Weighted Anderson clusters for a spin-(½, 1, 3/2) Heisenberg strip with three sites, two triangles and one square per cell

Each cell n ∈ ℤ has spins aₙ, bₙ and cₙ of lengths ½, 1 and 3/2 (ħ = 1), and

H = Σₙ [aₙ·bₙ + aₙ·cₙ + aₙ·aₙ₊₁ + bₙ·cₙ₊₁ + cₙ·aₙ₊₁ + cₙ·bₙ₊₁].

Bound the ground-state energy per cell, e, by sharing each coupling among its copies in a finite cluster, equally and then optimally.

Gaps come from the printed, rounded bounds. A tiny safety margin can put a bound just below a level that is a round number.

If the translates of K add up to H, then e is at least K's lowest level. All bounds are verified and rounded outwards. On the consecutive sites a₁, b₁, c₁, a₂, b₂, c₂ (written a₁…c₂), equal shares give

K = (1/2) (a₁·b₁ + a₂·b₂ + a₁·c₁ + a₂·c₂) + a₁·a₂ + b₁·c₂ + c₁·a₂ + c₁·b₂.

The lowest sectors of K begin at −6.351 for total spin 0 (10 multiplets), −6.4272 for 1 (25), −5.186 for 2 (29) and −3.511 for 3 (23). So e ≥ −6.428.

The lowest multiplet has ⟨a₁·b₁⟩ = −0.54 and ⟨a₂·b₂⟩ = 0.32; ⟨a₁·c₁⟩ = 0.08 and ⟨a₂·c₂⟩ = −0.66. To first order, moving part of a positive coupling to a copy with a higher mean raises the level. Optimizing and rounding gives

K = a₂·b₂ + 0.5 a₁·c₁ + 0.5 a₂·c₂ + a₁·a₂ + b₁·c₂ + c₁·a₂ + c₁·b₂.

The lowest sectors of K begin at −6.25000 for total spin 0, −6.142 for 1, −4.995 for 2 and −3.564 for 3. So e ≥ −6.25001. This cluster's −6.25 in the table below was confirmed in exact arithmetic.

Matrix-product states of bond dimension χ give e ≤ −4.291 (χ = 2), −4.749 (χ = 4), −4.889 (χ = 8), −4.929 (χ = 16), −4.954 (χ = 32) and −4.958 (χ = 48). For 6 of the 9 clusters tried, picked by their results, the table has the lower bound with equal shares, that level's total spin, and the bound with optimized shares. A gap is the distance to −4.958 as a fraction of |e| ≈ 4.958.

cluster | spins | states | equal shares | total spin | gap | optimized | gap | time
a₁…c₂ | 6 | 576 | −6.428 | 1 | 30% | −6.25 | 26% | 0.06 s
a₁…a₃ | 7 | 1152 | −6.538 | ½ | 32% | −6.25001 | 26% | 0.09 s
b₁…b₃ | 7 | 1728 | −6.137 | 0 | 24% | −5.635 | 14% | 0.1 s
c₁…c₃ | 7 | 2304 | −5.670 | 3/2 | 14% | −5.377 | 8.5% | 0.2 s
c₁…a₄ | 8 | 4608 | −5.777 | 1 | 17% | −5.348 | 7.9% | 0.4 s
a₁…c₃ | 9 | 13824 | −5.557 | 1 | 12% | −5.310 | 7.1% | 1 s

So −5.310 ≤ e ≤ −4.958. The lower bound comes from the row a₁…c₃, by a separate certificate that is not printed. Optimized, c₁…c₃ already beats the −5.557 of nine spins with equal shares. On c₁…c₃ optimizing gains 0.293. With the rest kept equal, reweighting aₙ·bₙ alone recovers 0.1% of the unrounded gain; aₙ·cₙ alone, 7%; cₙ·aₙ₊₁ alone, 32%; cₙ·bₙ₊₁ alone, 83% (separate gains need not add up).

On a₁…c₃, the rounded shares below, listed from left to right, prove e ≥ −5.311. This cluster's −5.310 in the table above uses the shares before rounding. At the optimum, some state of the lowest level gives all copies of a term one mean. The means are uncertified.

term | copies' means at equal shares | new shares | common mean at the optimum | trial state
aₙ·bₙ | −0.62, 0.26, 0.22 | 0.13, 0.58, 0.29 | 0.093 | 0.260
aₙ·cₙ | −0.39, −0.60, −1.14 | 0.19, 0.5, 0.31 | −1.028 | −1.060
aₙ·aₙ₊₁ | −0.13, 0.08 | 0.12, 0.88 | 0.032 | 0.144
bₙ·cₙ₊₁ | −2.06, −2.00 | 0.2, 0.8 | −2.027 | −1.888
cₙ·aₙ₊₁ | −0.96, −0.47 | 0.47, 0.53 | −0.510 | −0.624
cₙ·bₙ₊₁ | −1.81, −2.25 | 0.79, 0.21 | −1.870 | −1.789

With coupling J on cₙ·bₙ₊₁, the cluster a₁…c₂ has these rounded best shares. The upper bounds use χ ≤ 16.

J | equal-share bound | shares of aₙ·bₙ | aₙ·cₙ | e ≥ | e ≤
0.25 | −4.670 | 0, 1 | 0.25, 0.75 | −4.589 | −3.997
0.5 | −5.220 | 0, 1 | 0.5, 0.5 | −5.084 | −4.180
1.5 | −7.664 | 0, 1 | 0.5, 0.5 | −7.5 | −5.897
2 | −8.906 | 0, 1 | 0.5, 0.5 | −8.75 | −6.955